Borromean windows of ABCD and its parts, in Morse wells

Particles move in the three-dimensional continuum at zero total momentum, with H = Σkᵢpᵢ² + gΣxᵢⱼ v(rᵢⱼ), p = −i∇ and v(r) = 3 exp(−2r) − exp(−r). Here k = ħ²/2m is 1 for A, 1/10 for B, 1/4 for C and 1 for D, and x is 1 for AB, 0.8 for AC, 1.5 for AD, 0.25 for BC, 0 for BD and 0.91 for CD. For ABC, ABD, ACD, BCD and ABCD, numbered as written, bound the critical g above which H has negative spectrum. Which can be bound while none of their parts is?

Bounds are rounded outwards (lower ones down, upper ones up), which can only narrow a proved window. The table's ratios come from the printed bounds, and are also rounded outwards.

Counting nodes at zero energy shows that p² + gv first binds at g₀ ∈ [3.1332, 3.1333]. So a pair binds at g₀(kᵢ + kⱼ)/x, which is in [3.446, 3.447] for AB, [4.895, 4.896] for AC, [4.177, 4.178] for AD, [4.386, 4.387] for BC and [4.303, 4.304] for CD.
If the kinetic energy T is at least Σaᵢⱼpᵢⱼ², with each pᵢⱼ conjugate to rᵢⱼ, then H ≥ 0 for g ≤ g₀ min(a/x). The naive shares (kᵢ + kⱼ)/(number of bodies − 1) drop each pair's overall motion, and Hall and Post's (kᵢ + kⱼ)(mᵢ + mⱼ)/Σm do not. Better still, take a simplex with squared edges Dᵢⱼ, put (Dⱼₗ − Dᵢₗ)/2Dᵢⱼ of each spectator's pₗ into pᵢⱼ, match T whenever pᵢ = −pⱼ and the rest vanish, and tune D until a is nearly proportional to x. Shares and their equations are exact rationals, used unrounded, and decimals of a/x are rounded down. In the other direction, a trial state has negative energy above g = ⟨T⟩/⟨−Σxv⟩.

ABC. For AB, AC and BC, the naive a/x = (11/20, 25/32, 7/10) gives 1.723, and Hall and Post's (0.8066, 25/48, 1.306) gives only 1.631. Edges D₁₂ = 59, D₁₃ = 74 and D₂₃ = 42 give p₁₂ = (p₁ − p₂)/2 − (16/59)p₃, p₁₃ = (p₁ − p₃)/2 − (17/148)p₂ and p₂₃ = (p₂ − p₃)/2 + (5/28)p₁. Matching needs
a₁₂ + 0.3781 a₁₃ + 0.1033 a₂₃ ≈ 1.1
0.5947 a₁₂ + a₁₃ + 0.4605 a₂₃ ≈ 1.25
0.0524 a₁₂ + 0.1483 a₁₃ + a₂₃ ≈ 0.35
so T ≈ 0.8285 p₁₂² + 0.6613 p₁₃² + 0.2085 p₂₃². Now a/x ≥ (0.8284, 0.8265, 0.8341), and nothing binds up to 2.589.

ABD. For AB and AD, the naive a/x = (11/20, 2/3) gives 1.723, and Hall and Post's (1.008, 2/9) gives only 0.696. Edges D₁₂ = 38, D₁₃ = 121 and D₂₃ = 109 give p₁₂ = (p₁ − p₂)/2 − (3/19)p₃, p₁₃ = (p₁ − p₃)/2 + (71/242)p₂ and p₂₃ = (p₂ − p₃)/2 + (83/218)p₁. Matching needs
a₁₂ + 0.0427 a₁₃ + 0.0142 a₂₃ ≈ 1.1
0.4328 a₁₂ + a₁₃ + 0.7757 a₂₃ ≈ 2
0.1170 a₁₂ + 0.6295 a₁₃ + a₂₃ ≈ 1.1
so T ≈ 1.034 p₁₂² + 1.550 p₁₃² + 0.003387 p₂₃². Now a/x ≥ (1.033, 1.033), and nothing binds up to 3.236.

ACD. For AC, AD and CD, the naive a/x = (25/32, 2/3, 0.6868) gives 2.088, and Hall and Post's (1.302, 4/9, 1.144) gives only 1.392. Edges D₁₂ = 33, D₁₃ = 40 and D₂₃ = 31 give p₁₂ = (p₁ − p₂)/2 − (3/22)p₃, p₁₃ = (p₁ − p₃)/2 − (1/40)p₂ and p₂₃ = (p₂ − p₃)/2 + (7/62)p₁. Matching needs
a₁₂ + 0.2756 a₁₃ + 0.1498 a₂₃ ≈ 1.25
0.4050 a₁₂ + a₁₃ + 0.3757 a₂₃ ≈ 2
0.1322 a₁₂ + 0.2256 a₁₃ + a₂₃ ≈ 1.25
so T ≈ 0.7428 p₁₂² + 1.384 p₁₃² + 0.8396 p₂₃². Now a/x ≥ (0.9284, 0.9225, 0.9225), and nothing binds up to 2.890.

BCD. For BC and CD, the naive a/x = (7/10, 0.6868) gives 2.151, and Hall and Post's (1.306, 0.4578) gives only 1.434. Edges D₁₂ = 23, D₁₃ = 72 and D₂₃ = 64 give p₁₂ = (p₁ − p₂)/2 − (4/23)p₃, p₁₃ = (p₁ − p₃)/2 + (41/144)p₂ and p₂₃ = (p₂ − p₃)/2 + (49/128)p₁. Matching needs
a₁₂ + 0.0463 a₁₃ + 0.0137 a₂₃ ≈ 0.35
0.4542 a₁₂ + a₁₃ + 0.7794 a₂₃ ≈ 1.1
0.1063 a₁₂ + 0.6158 a₁₃ + a₂₃ ≈ 1.25
so T ≈ 0.3332 p₁₂² + 0.004041 p₁₃² + 1.212 p₂₃². Now a/x ≥ (1.332, 1.331), and nothing binds up to 4.170.

ABCD. For AB, AC, AD, BC and CD, the naive a/x = (11/30, 25/48, 4/9, 7/15, 0.4578) gives 1.148, and Hall and Post's (0.7562, 0.4882, 1/6, 49/40, 0.4292) gives only 0.522. Edges D₁₂ = 83, D₁₃ = 98, D₁₄ = 167, D₂₃ = 59, D₂₄ = 145 and D₃₄ = 143 give p₁₂ = (p₁ − p₂)/2 − (39/166)p₃ − (11/83)p₄, p₁₃ = (p₁ − p₃)/2 − (6/49)(p₂ + p₄), p₁₄ = (p₁ − p₄)/2 + (31/167)p₂ + (45/334)p₃, p₂₃ = (p₂ − p₃)/2 + (15/118)p₁ − (1/59)p₄, p₂₄ = (p₂ − p₄)/2 + (42/145)(p₁ + p₃) and p₃₄ = (p₃ − p₄)/2 + (69/286)p₁ + (43/143)p₂. Matching needs
a₁₂ + 0.3874 a₁₃ + 0.0988 a₁₄ + 0.1390 a₂₃ + 0.0442 a₂₄ + 0.0035 a₃₄ ≈ 1.1
0.5401 a₁₂ + a₁₃ + 0.1334 a₁₄ + 0.3933 a₂₃ + 0.0669 a₃₄ ≈ 1.25
0.4001 a₁₂ + 0.3874 a₁₃ + a₁₄ + 0.0208 a₂₃ + 0.6236 a₂₄ + 0.5495 a₃₄ ≈ 2
0.0703 a₁₂ + 0.1425 a₁₃ + 0.0026 a₁₄ + a₂₃ + 0.0442 a₂₄ + 0.0397 a₃₄ ≈ 0.35
0.1350 a₁₂ + 0.4701 a₁₄ + 0.2672 a₂₃ + a₂₄ + 0.6411 a₃₄ ≈ 1.1
0.0105 a₁₂ + 0.1425 a₁₃ + 0.4029 a₁₄ + 0.2333 a₂₃ + 0.6236 a₂₄ + a₃₄ ≈ 1.25
so T ≈ 0.7346 p₁₂² + 0.5883 p₁₃² + 1.105 p₁₄² + 0.1850 p₂₃² + 0.003855 p₂₄² + 0.6677 p₃₄². Now a/x ≥ (0.7345, 0.7354, 0.7366, 0.7398, 0.7336), and nothing binds up to 2.298.

Sums of correlated Gaussians (their number and time in brackets) give upper bounds. A cluster also has negative spectrum once any part of it does, which gives the better upper bound 3.447 for ABD (from AB) and 4.304 for BCD (from CD). The last column is the critical g relative to the g at which one of the cluster's pairs first binds, so it is at most 1.
cluster | critical g ≥ | ≤, small basis | ≤, large basis | ratio
ABC | 2.589 | 3.221 (8, 0.1 s) | 3.105 (32, 0.8 s) | [0.751, 0.902]
ABD | 3.236 | 3.491 (8, 0.1 s) | 3.461 (32, 0.6 s) | [0.938, 1.000]
ACD | 2.890 | 3.568 (8, 0.1 s) | 3.474 (32, 0.9 s) | [0.691, 0.832]
BCD | 4.170 | 4.330 (8, 0.1 s) | 4.309 (32, 0.7 s) | [0.968, 1.000]
ABCD | 2.298 | 2.996 (10, 0.2 s) | 2.898 (48, 3.6 s) | [0.666, 0.841]
ABC is bound with no bound part for 3.105 < g ≤ 3.446. For ABD no window below the pair's 3.446 is proved. ACD is bound with no bound part for 3.474 < g ≤ 4.177. For BCD no window below the pair's 4.303 is proved. ABCD has negative spectrum before any pair does, but ABC is only excluded up to 2.589, so which of them binds first is undecided.